Making a bootstrap see the offset charge of a Cooper-pair box with Josephson energy −2 cos φ + 0.5 cos 2φ

An island has H = 4(n − g)² + V in units of e²/2C, with V = −2 cos φ + 0.5 cos 2φ and offset charge g = 0.5. The phase has period 2π, and n = −i d/dφ counts Cooper pairs, with no cut-off. Bound the ground energy E₀.

Bounds, including those on the charging energy, ε and the shift, are rounded outwards (lower ones down, upper ones up). Gaps and percentages come from the printed numbers.

The charging energy is 4n² − 4n + 1. With u = exp(iφ), n − g has the same commutators as n, so squares alone can't prove more than the ground energy at g = 0. But charges are integers, which makes P = n(n − 1) nonnegative.

Subtracting
  2.7n(n − 1)
leaves the charging energy 1.3n² − 1.3n + 1, which is at least 0.675 for all real n. Its offset can only raise the energy, so E₀ ≥ 0.675 + min ε, where ε is the local energy of any exp F under 1.3n² + V. Take
  F = 0.8 cos φ − 0.09 cos 2φ
  ∂F = −0.8 sin φ + 0.18 sin 2φ
  ε = −0.43706 − 0.7728 cos φ + 0.448 cos 2φ − 0.1872 cos 3φ + 0.02106 cos 4φ
A sum of squares proves ε ≥ −0.93, so E₀ ≥ −0.255. On the charge states −1, 0, 1, 2,
  H = [9, −1, 0.25, 0; −1, 1, −1, 0.25; 0.25, −1, 1, −1; 0, 0.25, −1, 9],
and the vector (0.08, 1, 1, 0.08) gives E₀ ≤ −0.0620.

Level L imposes ⟨O†O⟩ ≥ 0 on products of up to L of V's exponentials, or up to L − 1 and one charge, and ⟨O†PO⟩ ≥ 0 on products of up to L − 1. The duals are checked exactly. The gap is the distance to the best upper bound, relative to the shift E₀(g) − E₀(0) ≈ 0.365.

L | free moments | lower bound without P | with P | gap | seconds
1 | 8 | −0.53 | −0.24 | 0.48 | 0.02
2 | 20 | −0.42834 | −0.06345 | 6.8×10⁻⁴ | 0.03
3 | 32 | −0.4278774 | −0.06320038 | 3.0×10⁻⁷ | 0.08

A trial state with |n| ≤ 30 gives E₀ ≤ −0.06320027. At g = 0, the last bound without P and a similar trial state put E₀(0) in [−0.4278774, −0.42787616], so the shift lies in [0.36467578, 0.36467713]. At level 2 the heaviest term with P is about 2.7 O†PO, with O ≈ 1 − 0.1u − 0.1u⁻¹, rounded to tenths and without any smaller terms.

kept at level 2 (selected cases) | lower bound | part of the full gain
no P | −0.4284 | 0%
only ⟨P⟩ ≥ 0 | −0.1714 | 70.4%
everything | −0.0635 | 100%

The last optimum without P has ⟨n⟩ = g and ⟨n(n − 1)⟩ = −0.17, which no integer charge allows.

As the offset varies:

g | E₀, from level 2 and a trial state
0.1 | [−0.4022, −0.4011]
0.2 | [−0.3270, −0.3254]
0.3 | [−0.2186, −0.2166]
0.4 | [−0.11090, −0.11023]